Delsarte–Yudin bounds for 12 particles on a circle with the soft-core repulsion 1/(1 + (r/0.6)⁶)

N = 12 classical particles lie on the unit circle in ℝ², and r is the chord between two. The energy E sums 1/(1 + (r/0.6)⁶) over all 66 pairs, and E₀ is its minimum. Particles may coincide.

Bounds are rounded outwards (lower ones down, upper ones up). Gaps and the slack on the trial come from the printed bounds, and shares of the slack are rounded so that they add up.

Write 1/(1 + (r/0.6)⁶) as f(t), with t = x·y = 1 − r²/2. For a pair at the angle θ put P_k(t) = cos kθ. By the addition theorem, each structure factor S_k = 1 + (1/6) Σ_pairs P_k(t) is a sum of squares. For h = Σ c_k P_k,
E = 72 c₀ − 6 h(1) + Σ_pairs (f − h) + 6 Σ_(k≥1) c_k S_k,
so E₀ ≥ 72 c₀ − 6 h(1) if h ≤ f and c₁, c₂, … ≥ 0. Numerically f = 0.205 + 0.371 P₁ + 0.279 P₂ + 0.170 P₃ + 0.0749 P₄ + 0.00829 P₅ − 0.0273 P₆ − 0.0378 P₇ − 0.0328 P₈ + … The negative P₆ term rules out h = f.

Linear programs find h, and interval arithmetic proves h ≤ f. The dual optimum (uncertified) gives a particle w partners at each contact point t, and its first negative S_k shows the least degree worth trying next.
degree | t (w) with w ≥ 0.01 | f(t) | lower bound | next S_k ≤ −0.002 (k ≤ 30) | seconds
1 | −0.091 (11) | 0.004 | 0.29 | S₂ = −9.8 | 0.03
2 | −1 (3.9), 0.4 (7.1) | 0.001, 0.026 | 1.14 | S₃ = −9.6 | 0.05
3 | −0.725 (5.8), 0.613 (5.2) | 0.001, 0.091 | 2.90 | S₄ = −9.3 | 0.05
4 | −1 (2.3), −0.351 (4.6), 0.711 (4), 1 (0.08) | 0.001, 0.002, 0.195, 1 | 5.24 | S₅ = −8.6 | 0.05
5 | −0.888 (3.6), −0.149 (3.5), 0.678 (3.3), 1 (0.54) | 0.001, 0.004, 0.149, 1 | 6.270 | S₆ = −3.4 | 0.04
7 | −1 (1.1), −0.8 (2.8), −0.138 (3.2), 0.651 (3.3), 1 (0.65) | 0.001, 0.001, 0.004, 0.121, 1 | 6.367 | S₉ = −4.6 | 0.06
9 | −0.947 (2.3), −0.712 (1.8), −0.129 (3.1), 0.65 (3.3), 1 (0.65) | 0.001, 0.001, 0.004, 0.12, 1 | 6.372 | S₁₀ = −3.6 | 0.07
12 | −1 (0.4), …, −0.188 (3), 0.188 (0.27), 0.645 (3.3), 1 (0.67) | 0.001, …, 0.003, 0.011, 0.115, 1 | 6.386 | S₁₃ = −2.3 | 0.07
30 | −1 (0.04), …, 0.281 (0.04), 0.5 (0.17), 0.64 (3.2), 1 (0.69) | 0.001, …, 0.015, 0.045, 0.111, 1 | 6.393 | – | 0.1

The best of 300 descents puts the particles on 7 sites, to within r = 0.02: 5 sites holding 2 and 2 sites holding 1. Pairs of sites lie at t = −0.932 (×2), −0.887 (×5), −0.341 (×1), −0.238 (×2), −0.237 (×2), −0.131 (×2), 0.574 (×3), 0.659 (×4). Its S_k start 0.0061, 0.11, 0.096, 0.14, 0.97, 0.15, 11, 0.092. Its verified energy gives 6.393 ≤ E₀ ≤ 6.953. Random positions average 13.534, so the correlation energy (the amount that the upper bound saves) is 6.581. Relative to the correlation energy, the gap is 101% at degree 1, 88% at 2, 62% at 3, 26% at 4, 10% at 5, 8.9% at 7, 8.8% at 9, 8.6% at 12 and 8.5% at 30.

A short certificate is exactly
h = 0.17172 + 0.3135 P₁ + 0.2416 P₂ + 0.1557 P₃ + 0.0807 P₄ + 0.0304 P₅ + 0.0062 P₆,
with h ≤ f proved on 22 subintervals. It has h(1) = 0.99982 against f(1) = 1, so E₀ ≥ 6.364. Its slack on the trial is 0.589. From unrounded values, the S_k supply 87.3% of that, including S₂ (27.6%), S₃ (15.2%), S₄ (11.3%) and S₅ (30.3%). The table shares out the rest, assigning the trial's pairs to the nearest local minimum of f − h.
t | P₁, P₂, P₃, P₄, P₅, P₆ | f | h | pairs | share of slack
−1 | −1, 1, −1, 1, −1, 1 | 0.00073 | 0.00062 | 4 | 0.2%
−0.804 | −0.804, 0.293, 0.333, −0.828, 0.999, −0.778 | 0.00099 | 0.00097 | 17 | 0.4%
−0.137 | −0.137, −0.962, 0.401, 0.853, −0.634, −0.679 | 0.00395 | 0.00395 | 20 | 1.1%
0.651 | 0.651, −0.152, −0.849, −0.954, −0.392, 0.443 | 0.12064 | 0.12061 | 20 | 10.8%
1 | 1, 1, 1, 1, 1, 1 | 1.00000 | 0.99982 | 5 | 0.2%

The same h gives E₀ ≥ 0.08586N² − 0.49991N for every N.
N | lower | trial's sites × occupancy | upper
10 | 3.586 | 2×2 + 6×1 | 4.224
11 | 4.890 | 4×2 + 3×1 | 5.602
12 | 6.364 | 5×2 + 2×1 | 6.953
13 | 8.011 | 6×2 + 1×1 | 8.372
14 | 9.8298 | 7×2 | 9.8710

Must particles come close? If all pairs have r ≥ r₀, h ≤ f is only needed there, and degree 30 gives E ≥ 6.429 for r₀ = 0.05, E ≥ 6.542 for r₀ = 0.1 and E ≥ 6.979 for r₀ = 0.2. The last exceeds the upper bound, so every ground state has a pair with r < 0.2.